Band minimum with Rashba spin–orbit coupling, in a hexagonal lattice with plane group p6

A spin-½ particle in the infinite plane has H = p² + 1.5 p₁σy − 1.5 p₂σx + V, where p₁ and p₂ are the components of −i∇ along ∇x and across it (on the side of ∇y), and

V = 0.4 C₁ + 0.1 C₂ + 0.2 C₃
C₁ = cos x + cos y + cos(x − y)
C₂ = cos(2x − y) + cos(x − 2y) + cos(x + y)
C₃ = cos(3x − 2y) + cos(2x + y) + cos(x − 3y)

The coordinates are the phases bᵢ·r of the cell's reciprocal basis, so ∇² = ∂x² + ∂x∂y + ∂y², with energies in units of ħ²b₁²/2m. Reciprocal vectors G = (h, j) have integer entries, and |G|² = h² + hj + j². Bound its least energy E₁ over all Bloch vectors.

Bounds are rounded outwards (lower ones down, upper ones up), and squared distances are rounded up. Percentages come from the printed numbers.

Term by term V ≥ −(0.4×3 + 0.1×3 + 0.2×3) = −2.1, and subdividing the cell proves V ≥ v = −0.73. First bound E₀, the least energy of p² + V, whose eigenfunction is positive and so fully symmetric.

function | t = p² | mean square
f₁ = 1 | 0 | 1
f₂ = cos x + cos y + cos(x − y) | 1 | 3/2
f₃ = cos(2x − y) + cos(x − 2y) + cos(x + y) | 3 | 3/2
f₄ = cos 2x + cos 2y + cos(2x − 2y) | 4 | 3/2
f₅ = cos(3x − y) + cos(2x − 3y) + cos(x + 2y) | 7 | 3/2
f₆ = cos(3x − 2y) + cos(2x + y) + cos(x − 3y) | 7 | 3/2
f₇ = cos 3x + cos 3y + cos(3x − 3y) | 9 | 3/2
f₈ = cos(4x − 2y) + cos(2x − 4y) + cos(2x + 2y) | 12 | 3/2
f₉ = cos(4x − 3y) + cos(3x + y) + cos(x − 4y) | 13 | 3/2

C₁f₁ = f₂
C₂f₁ = f₃
C₃f₁ = f₆
Vf₁ = 0.4 f₂ + 0.1 f₃ + 0.2 f₆
C₁f₂ = (3/2) f₁ + f₂ + f₃ + (1/2) f₄
C₂f₂ = f₂ + f₄ + (1/2) f₅ + (1/2) f₆
C₃f₂ = (1/2) f₃ + (1/2) f₄ + (1/2) f₅ + (1/2) f₇ + (1/2) f₈ + (1/2) f₉
Vf₂ = 0.6 f₁ + 0.5 f₂ + 0.5 f₃ + 0.4 f₄ + 0.15 f₅ + 0.05 f₆ + 0.1 f₇ + 0.1 f₈ + 0.1 f₉

Orthogonal to f₁ and f₂, p² + V ≥ t + v ≥ 3 − 0.73 = 2.27. So E = −0.159 is a lower bound if the Schur complement of p² + V − E on f₁ and f₂ is nonnegative. Each other function lowers that by at most the product of its couplings over t + v − E, which leaves [[a, b], [b, c]], with
a = 0.159 − 0.015/2.429 − 0.06/6.429 ≥ 0.1434
c = 2.4885 − 0.375/2.429 − 0.24/3.429 − 0.0375/6.429 − 0.015/8.429 − 0.015/11.429 − 0.015/12.429 ≥ 2.2539
|b| = |0.6 − 0.075/2.429 − 0.015/6.429| ≤ 0.5668
As a > 0 and ac ≥ b², E₀ ≥ −0.159. From above, f₁ + u f₂ has energy (1.2 u + 2.25 u²)/(1 + 1.5 u²), and u = −0.24 gives E₀ ≤ −0.145. More functions give −0.1567 ≤ E₀ ≤ −0.1566.

Without V the least energy is min [p² − 1.5 |p|] = −0.5625, so E₁ ≥ −1.293. Multiplying the minimizing spinor plane wave by that eigenfunction gives E₁ ≤ E₀ − 0.5625 ≤ −0.719. Completing squares, H = (p₁ + 0.75σy)² + (p₂ − 0.75σx)² − 1.125 + V. A gauge field, even a matrix one, can't bring the kinetic energy below that of the spinor's modulus, so this diamagnetic inequality gives E₁ ≥ E₀ − 1.125 ≥ −1.282. Or give a share s of p² to the spin terms and the rest to V, and add the two parts' least energies. These rows include the best of s = 0.1, 0.2, …, 0.9:

s | spin part ≥ | lattice part ≥ | E₁ ≥
0.7 | −0.804 | −0.282 | −1.086
0.9 | −0.625 | −0.397 | −1.022

V's symmetries, with the spin turned to match, and time reversal leave 1/6 of the zone, a triangle with corners Γ = (0, 0), K′ = (2/3, −1/3) and K = (1/3, 1/3). Keep 146 spinor waves, and use H ≥ p² − 1.5 |p| − 0.73 on the rest, with |p| ≥ |G| − max |k|, in a Schur complement at energy 0.4, to get a lower matrix. Cut the domain into cells, and let μ be the lower matrix's least eigenvalue at k, which is at most the lowest band there. For any point c, μ − |k − c|² is concave in k, so its least value at the corners bounds the whole cell. With rounded entries, eight triangles give E₁ ≥ −0.862:

corners | μ there | c | squared distance to c | least difference
Γ, (1/6, −1/12), (1/6, 1/6) | −0.812, −0.837, −0.841 | (0.17, 0.05) | 0.040, 0.019, 0.014 | −0.856
(1/6, −1/12), (1/3, −1/6), (1/6, 1/6) | −0.837, −0.841, −0.841 | (0.25, 0) | 0.021, 0.021, 0.021 | −0.862
(1/6, 1/6), (1/4, 0), (1/3, 1/12) | −0.841, −0.841, −0.830 | (0.21, 0.08) | 0.006, 0.005, 0.016 | −0.847
(1/6, 1/6), (1/3, 1/12), K | −0.841, −0.830, −0.808 | (0.22, 0.22) | 0.009, 0.017, 0.039 | −0.850
(1/4, 0), (1/3, −1/6), (1/3, 1/12) | −0.841, −0.841, −0.830 | (0.33, −0.06) | 0.006, 0.012, 0.022 | −0.853
(1/3, −1/6), (1/2, 0), (1/3, 1/12) | −0.841, −0.803, −0.830 | (0.33, −0.06) | 0.012, 0.043, 0.022 | −0.853
(1/3, −1/6), K′, (1/2, 0) | −0.841, −0.808, −0.803 | (0.43, −0.18) | 0.009, 0.044, 0.050 | −0.853
(1/3, 1/12), (1/2, 0), K | −0.830, −0.803, −0.808 | (0.33, 0.16) | 0.006, 0.028, 0.031 | −0.839

Ritz's value at (9/32, −9/64), found by the bisection below, gives E₁ ≤ −0.841528. The slack is the distance to the best upper bound, as a share of E₀ − E₁ ≈ 0.685. Now bisect the worst cell repeatedly, each half keeping its parent's bound if that is better. Here the corner values and distances aren't rounded.

method | E₁ ≥ | slack | time
diamagnetic | −1.282 | 64% | –
sharing, s = 0.9 | −1.022 | 26% | –
one triangle | −0.920 | 11% | 26 ms
eight triangles | −0.862 | 3.0% | 0.3 s
30 triangles | −0.8429 | 0.20% | 1.1 s
120 triangles | −0.841597 | 0.010% | 3.8 s

So −0.841597 ≤ E₁ ≤ −0.841528. At Γ the band is at least −0.812, so the minimum isn't there. The spin terms gain between 1.21 and 1.22 times what they do without V. At other couplings:

spin–orbit terms times | E₀ − E₁ | without V | a near-best k
0.5 | [0.194, 0.195] | 0.141 | (0.33, 0.33)
1 | [0.684, 0.685] | 0.563 | (0.28, −0.14)
1.5 | [1.439, 1.440] | 1.266 | (0.19, −0.06)